Testing a 2-RDM bound against second-order perturbation theory: 8 electrons in 6 orbitals of nitric acid with its H–O1–N–O3 dihedral at 150°

Nitric acid (HNO₃, SMILES O[N+](=O)[O-], with its heavy atoms numbered from the left), turned about its O1–N bond so that the dihedral H–O1–N–O3 is 150° (from 0°). Bond lengths in Å: N–O3 1.19; N–O4 1.17. We keep 8 electrons in 6 localized RHF/6-31G orbitals, and freeze the other 24. Filled in the mean field: 1 = σ(N–O4), 2 = s(O3), 3 = π(N–O4), 4 = π(N–O3). Empty: 5 = π*(O3–N–O4), 6 = σ*(N–O4).

H = Σ h_pq E_pq + ½ Σ (pq|rs)(E_pq E_rs − δ_qr E_ps), where E_pq = a_p†a_q + b_p†b_q, and a and b annihilate up and down electrons. Our bounds are for this finite model, defined by these rounded integrals, with h_pq = h_qp, (pq|rs) = (qp|rs) = (rs|pq) and all others zero. Repulsion integrals under 4 were replaced by their mean field. All energies are in millihartree.
h11 = −4923, h22 = −4103, h33 = −3625, h44 = −3829, h55 = −3492, h66 = −3288, h12 = 27, h14 = 1, h16 = −70, h23 = 1, h24 = 2, h26 = 8, h34 = −165, h35 = 156, h45 = −21, h56 = −2
(11|11) = 920, (11|22) = 284, (11|33) = 635, (11|44) = 393, (11|55) = 559, (11|66) = 813, (22|22) = 864, (22|33) = 259, (22|44) = 625, (22|55) = 433, (22|66) = 291, (33|33) = 619, (33|44) = 336, (33|55) = 487, (33|66) = 622, (44|44) = 614, (44|55) = 492, (44|66) = 388, (55|55) = 544, (55|66) = 550, (66|66) = 785
(13|13) = 63, (14|14) = 10, (15|15) = 27, (16|16) = 200, (23|23) = 5, (24|24) = 90, (25|25) = 43, (26|26) = 6, (34|34) = 33, (35|35) = 140, (36|36) = 32, (45|45) = 145, (46|46) = 10, (56|56) = 34
(11|26) = −15, (11|34) = 46, (11|35) = 21, (11|45) = −133, (22|16) = 41, (22|26) = 20, (22|34) = −40, (22|35) = −88, (22|45) = 193, (33|16) = −77, (33|26) = −11, (33|35) = 103, (33|45) = −98, (44|12) = −5, (44|16) = 68, (44|26) = 8, (44|35) = −100, (44|45) = 97, (55|12) = −4, (55|16) = 48, (55|34) = 31, (55|35) = −44, (55|45) = −44, (66|16) = −33, (66|26) = −12, (66|34) = 32, (66|35) = 43, (66|45) = −122
(12|16) = −6, (12|35) = 4, (13|14) = 15, (13|15) = −9, (13|25) = 7, (13|36) = −13, (13|46) = 19, (13|56) = −41, (14|15) = −15, (14|36) = 11, (14|46) = 9, (14|56) = −14, (15|25) = −5, (15|36) = −24, (15|46) = −11, (15|56) = 14, (16|26) = 4, (16|34) = 49, (16|35) = −128, (16|45) = −22, (23|24) = −19, (23|25) = −14, (24|25) = 60, (25|46) = 4, (25|56) = −4, (26|35) = −5, (26|45) = 8, (34|35) = −44, (34|45) = −49, (35|45) = −6, (36|46) = 4, (46|56) = −16

To see why a bound on the energy E of the lowest singlet is loose, we weaken the correlation. Let F = Σ ε_p n_p, where ε is the diagonal of the Fock matrix, and replace H by F + λ(H − F). Does the bound get the energy right to second order in λ, and which conditions make it do so? The variational 2-RDM (two-electron reduced density matrix) lower bound, or bootstrap, is a semidefinite program. Its unknowns are the one- and two-body moments (expectation values), and it minimizes ⟨H⟩ under conditions that the true state meets. The moments that it finds, the minimizer, need not be those of any state. They can be taken real, and averaged over spin rotations. We start with the sum rules ⟨N⟩ = 8, ⟨E_pq N⟩ = 8⟨E_pq⟩ and ⟨S²⟩ = 0, and with ⟨O†O⟩ ≥ 0 for every O that removes two electrons (the P condition), adds two (Q) or moves one (G). At each step we try further conditions, shortlist them by their results, and from that list keep the cheapest that gains at least half as much as the best, as λ → 0 when we aim at weak coupling and otherwise at λ = 1. But if we aim at weak coupling and some get the second order right, we keep the cheapest of those.

For orbital 1, say, α1 = a1†a1, β1 = b1†b1, α1′ = 1 − α1, n1 = E11, m1 = 2 − n1, S1 is its spin, and z1, s1 and d1 project on zero, single and double occupation. A configuration lists the number of electrons in each orbital. The upper bound comes from a trial state, here the lowest singlet eigenvector, at −20293.526. Its main configurations, with their weights rounded down, are 222200 94.0%, 222020 2.1%, 220220 1.7%, 121211 0.81%, 221120 0.47%, 022202 0.31%. Numbers are computed in floating point unless they are called proved. Proved bounds are rounded outwards. Unproved energies and gains can be off by 1 in their last digit, as we round them so that they add up. Working uses the printed numbers, an expectation value given without working uses the unrounded moments, and a 0 may be a small number rounded.

The ε_p = h_pp + Σ_i [2(pp|ii) − (pi|pi)], summed over filled i, are −1452, −998, −647, −640, 95 and 692. The mean-field determinant has ⟨H⟩ = −20217.
Second-order perturbation theory lowers the energy by λ² times the sum over excitations of a squared matrix element divided by the rise in F. That is 4(24² − (−24)·(−128) + 128²)/2886 ≈ 19.25 for 13→56, 145²/1470 ≈ 14.30 for 44→55, 140²/1484 ≈ 13.21 for 33→55, 200²/4288 ≈ 9.33 for 11→66, 43²/2186 ≈ 0.85 for 22→55, 4(11² − (−11)·(−22) + 22²)/2879 ≈ 0.50 for 14→56, 32²/2678 ≈ 0.38 for 33→66, 27²/3094 ≈ 0.24 for 11→55 and 0.29 for the rest, which add up to 58.35.

At λ = 1, ½ and ¼, the lowest singlet's energy less the determinant's, divided by λ², is −76.526, −64.969 and −61.306. The gaps that P, Q and G leave, divided by λ², are 2.032, 0.999 and 0.790. Their limit as λ → 0 comes from another semidefinite program, for the first- and second-order changes in the moments, and is 0.719. It isn't zero, so P, Q and G get even the second-order energy wrong.

Step 1. We aim at weak coupling, and look at λ = ¼, with the lowest eigenvector there as the trial state. We show a few of the moments, rounded, in units of 10⁻⁶. We mostly pick ones that differ a lot from the trial state's, or that a test below depends on.
moment | meaning | trial state | minimizer
d6 | σ*(N–O4) doubly occupied | 161 | 188
z4 | π(N–O3) empty | 719 | 745
m1n5 | holes in σ(N–O4) times electrons in π*(O3–N–O4) | 475 | 599
n5n6 | electrons in π*(O3–N–O4) times electrons in σ*(N–O4) | 456 | 642
S4·S6 | spin correlation of π(N–O3) and σ*(N–O4) | 3 | 13
S5·S6 | spin correlation of π*(O3–N–O4) and σ*(N–O4) | −90 | −97
E61² | a pair from σ(N–O4) to σ*(N–O4) | −24424 | −25327
Against the trial state, the minimizer changes the terms of H that move no electrons by +0.052. Among the others, it saves most on moving a pair from σ(N–O4) to σ*(N–O4) (−0.045), then a pair from π(N–O3) to π*(O3–N–O4) (−0.034), then a pair from π(N–O4) to σ*(N–O4) (−0.027).

To leading order, a double excitation's probability is the square of its amplitude, the moment that moves two electrons from given filled to given empty spin orbitals. So the sum of those squares, divided by half the number of excited electrons, should be at most 1 to that order. It is 0.997 in the trial state and 1.011 in the minimizer, which gets more amplitude than it pays for in excited electrons.

To find the numbered tests, we scan thousands of simple inequalities at the minimizer, and pick a few that it breaks, favouring short ones with a large estimated gain.

(1) W = 8 S1·S6 + 3 S5·S6 vanishes unless σ*(N–O4) has an unpaired electron. If only orbital 1 has one too, W ≥ −6, and if only 5 has, W ≥ −9/4. If both have, W is 11/4 in the quartet and −25/4 or ¾ in the doublets. So W ≥ −(25/4) s6.
⟨(25/4) s6 + 8 S1·S6 + 3 S5·S6⟩ = (25/4)(417) + 8(−306) + 3(−97) ≈ −133, which is impossible. The trial state gives 29.7.

(2) The spin of σ*(N–O4) can couple to π(N–O3) only while that holds one electron, and S4·S6 is −¾ in a singlet and ¼ in a triplet. So S4·S6 ≤ ¼ s4.
⟨¼ s4 − S4·S6⟩ = ¼(22) − 13 = −7.5, which is impossible. The trial state gives 2.5.

Erdahl's T1 condition is ⟨O†O + OO†⟩ ≥ 0 for any sum O of products of three annihilators. The three-body terms cancel. T2 is like T1, but for products of a creator followed by two annihilators. T2′ extends T2 by letting each of its two squares add its own single annihilators, on any of the same orbitals, to O. Braces limit O to some orbitals. Three sets in braces give the orbitals for each of O's three factors. Doublet or quartet limits O to that spin. We can ask that a few orbitals have a positive reduced density matrix, with only the electron numbers and spins that the other orbitals can complete. Its higher moments are new unknowns, shared with any other condition on those orbitals.
A condition's cost is its number of Lagrange multipliers: one for an equation or inequality, and r(r + 1)/2 for each spin block with r rows, which makes 2034 for P, Q and G.
Several candidates are chosen in advance, with each factor on all the filled or all the empty orbitals. They include two blocks of T2′ that we already expect, together, to get the second order right. To search for good orbitals for another condition, we estimate the gains of many choices at the λ that we look at, solve with up to three of the most promising, and list the best at that λ. Other candidates may just take the orbitals of a numbered test. In all we solve with 18 conditions, and list 13.
condition | cost | gap/λ² at 1 | at ½ | at ¼ | as λ → 0
density matrix of {4,6} | 15 | 2.032 | 0.996 | 0.779 | 0.706
density matrix of {1,5,6} | 91 | 1.368 | 0.588 | 0.416 | 0.343
T1 on {1,2,3,4}{5,6}{5,6} | 146 | 1.967 | 0.861 | 0.601 | 0.523
T2 on {1,2,3,4}†{5,6}{5,6} | 146 | 2.032 | 0.999 | 0.790 | 0.719
T2′ on {1,2,3,4}†{5,6}{5,6} | 416 | 1.952 | 0.741 | 0.423 | 0.283
density matrix of {1,3,5,6} | 507 | 0.707 | 0.226 | 0.104 | 0.060
T1 on {3,6}{1,3,4,5}{1,4,5,6} | 573 | 1.333 | 0.561 | 0.416 | 0.388
T1 on {1,2,3,4}{1,2,3,4}{5,6} | 606 | 1.778 | 0.810 | 0.609 | 0.553
T1 on {1,3,4,5,6} | 875 | 1.143 | 0.514 | 0.378 | 0.352
T2′ on {1,3,5}†{1,5}{1,3,6} | 981 | 1.578 | 0.599 | 0.400 | 0.324
T2′ on {5,6}†{1,2,3,4}{1,2,3,4} | 1068 | 2.025 | 0.921 | 0.566 | 0.362
T2′ on {1,2,3,4}†{5,6}{5,6} plus T2′ on {5,6}†{1,2,3,4}{1,2,3,4} | 1484 | 1.952 | 0.720 | 0.326 | 0.000
doublet T1 | 2485 | 0.946 | 0.222 | 0.071 | 0.029
The cheapest that gets the second order right, to these digits, is T2′ on {1,2,3,4}†{5,6}{5,6} plus T2′ on {5,6}†{1,2,3,4}{1,2,3,4}. We keep T2′ on {1,2,3,4}†{5,6}{5,6} plus T2′ on {5,6}†{1,2,3,4}{1,2,3,4}.

Step 2. We aim at full strength, and look at λ = 1. The unit is now 10⁻⁴.
moment | meaning | trial state | minimizer
d6 | σ*(N–O4) doubly occupied | 37 | 43
m1n6 | holes in σ(N–O4) times electrons in σ*(N–O4) | 225 | 251
n5n6 | electrons in π*(O3–N–O4) times electrons in σ*(N–O4) | 108 | 177
S5·S6 | spin correlation of π*(O3–N–O4) and σ*(N–O4) | −26 | −44
E51E63 | electrons from σ(N–O4) to π*(O3–N–O4) and from π(N–O4) to σ*(N–O4) | −357 | −284
Against the trial state, the minimizer changes the terms of H that move no electrons by +3.72. Among the others, it saves most on moving two electrons from σ(N–O4) and π(N–O4) to π*(O3–N–O4) and σ*(N–O4) (−1.75), then a pair from σ(N–O4) to σ*(N–O4) (−1.00), then a pair from π(N–O4) to π*(O3–N–O4) (−0.96).

(3) The spin of σ*(N–O4) can't pair fully with σ(N–O4) and π*(O3–N–O4) at once. They have spin j ≤ 1, and its product with a spin ½ is at least −(j + 1)/2. So S6·(S1 + S5) ≥ −s6.
⟨s6 + S1·S6 + S5·S6⟩ = 97 + (−62) + (−44) = −9, which is impossible. The trial state gives 5.9.

(4) X = α1′ + β5 − α6 takes integer values, so X(X − 1) ≥ 0.
⟨½X(X − 1)⟩ = ⟨α6 + α1′β5 − α1′α6 − β5α6⟩ = 92 + 42 − 84 − 59 = −9, which is impossible. The trial state gives 3.9.

We solve with 9 conditions, and list 6.
condition | cost | gap/λ² at 1 | at ½ | at ¼ | as λ → 0
density matrix of {1,5,6} | 91 | 1.332 | 0.479 | 0.219 | 0.000
T1 on {1,2,3,4}{5,6}{5,6} | 146 | 1.881 | 0.631 | 0.283 | 0.000
density matrix of {1,3,5,6} | 507 | 0.672 | 0.188 | 0.080 | 0.000
T2 on {5,6}†{1,2,3,4}{5,6} | 664 | 1.585 | 0.481 | 0.211 | 0.000
T1 on {1,3,4,5,6} | 875 | 1.118 | 0.439 | 0.215 | 0.000
quartet T2 on {1,3,4,5,6} | 1275 | 0.564 | 0.156 | 0.059 | 0.000
We keep the density matrix of {1,3,5,6}.

Step 3. We aim at full strength, and look at λ = 1.
moment | meaning | trial state | minimizer
m1 | holes in σ(N–O4) | 160 | 165
n5 | electrons in π*(O3–N–O4) | 1011 | 1022
n6 | electrons in σ*(N–O4) | 165 | 172
E61² | a pair from σ(N–O4) to σ*(N–O4) | −1147 | −1175
E61E53 | electrons from σ(N–O4) to σ*(N–O4) and from π(N–O4) to π*(O3–N–O4) | 1673 | 1693
Against the trial state, the minimizer changes the terms of H that move no electrons by +1.59. Among the others, it saves most on moving a pair from σ(N–O4) to σ*(N–O4) (−0.55), then two electrons from σ(N–O4) and π(N–O4) to π*(O3–N–O4) and σ*(N–O4) (−0.47), then a pair from π(N–O3) to π*(O3–N–O4) (−0.30).

We solve with 7 conditions, and list 6.
condition | cost | gap/λ² at 1 | at ½ | at ¼ | as λ → 0
density matrix of {3,4,5,6} | 507 | 0.385 | 0.102 | 0.039 | 0.000
T1 on {1,2,3,4}{1,2,3,4}{5,6} | 606 | 0.672 | 0.188 | 0.080 | 0.000
T2 on {5,6}†{1,2,3,4}{5,6} | 664 | 0.648 | 0.184 | 0.080 | 0.000
density matrices of {1,3,4,5} and {3,4,5,6} | 1014 | 0.352 | 0.086 | 0.033 | 0.000
T2 on {1,2,3,4}†{1,2,3,4}{5,6} | 2608 | 0.568 | 0.151 | 0.062 | 0.000
all of T1 | 2695 | 0.490 | 0.126 | 0.043 | 0.000
We keep the density matrix of {3,4,5,6}.

In one more step we find no promising test that differs much from the earlier ones. We solve with 6 conditions, but the one that we would keep narrows the gap at λ = 1 by only 7%. We stop without it.

At λ = 1 the gap is now 0.385, and the error in the second-order energy has gone from 0.719 to 0.000. Leaving out each addition in turn would lose 0.003, 0.870 and 0.287 at λ = 1. For comparison, P, Q and G would leave 0.946 with all of T1 at a cost of 2695, or 0.072 with all of T2′ at a cost of 30201.

For the conditions that we kept, the Lagrange multipliers write H as a constant plus terms with nonnegative expectation values (a sum-of-squares certificate, too long to print). Rounding them and the trial state, checking in exact arithmetic and rounding the result outwards proves −20293.912 ≤ E ≤ −20293.526.
Evaluating the certificate in the trial state shows where the remaining gap is, rounded so as to add up: 0.013 in P, 0.084 in Q, 0.203 in G, 0.008 in T2′ on {1,2,3,4}†{5,6}{5,6} plus T2′ on {5,6}†{1,2,3,4}{1,2,3,4}, 0.061 in the density matrix of {1,3,5,6} and 0.016 in the density matrix of {3,4,5,6}.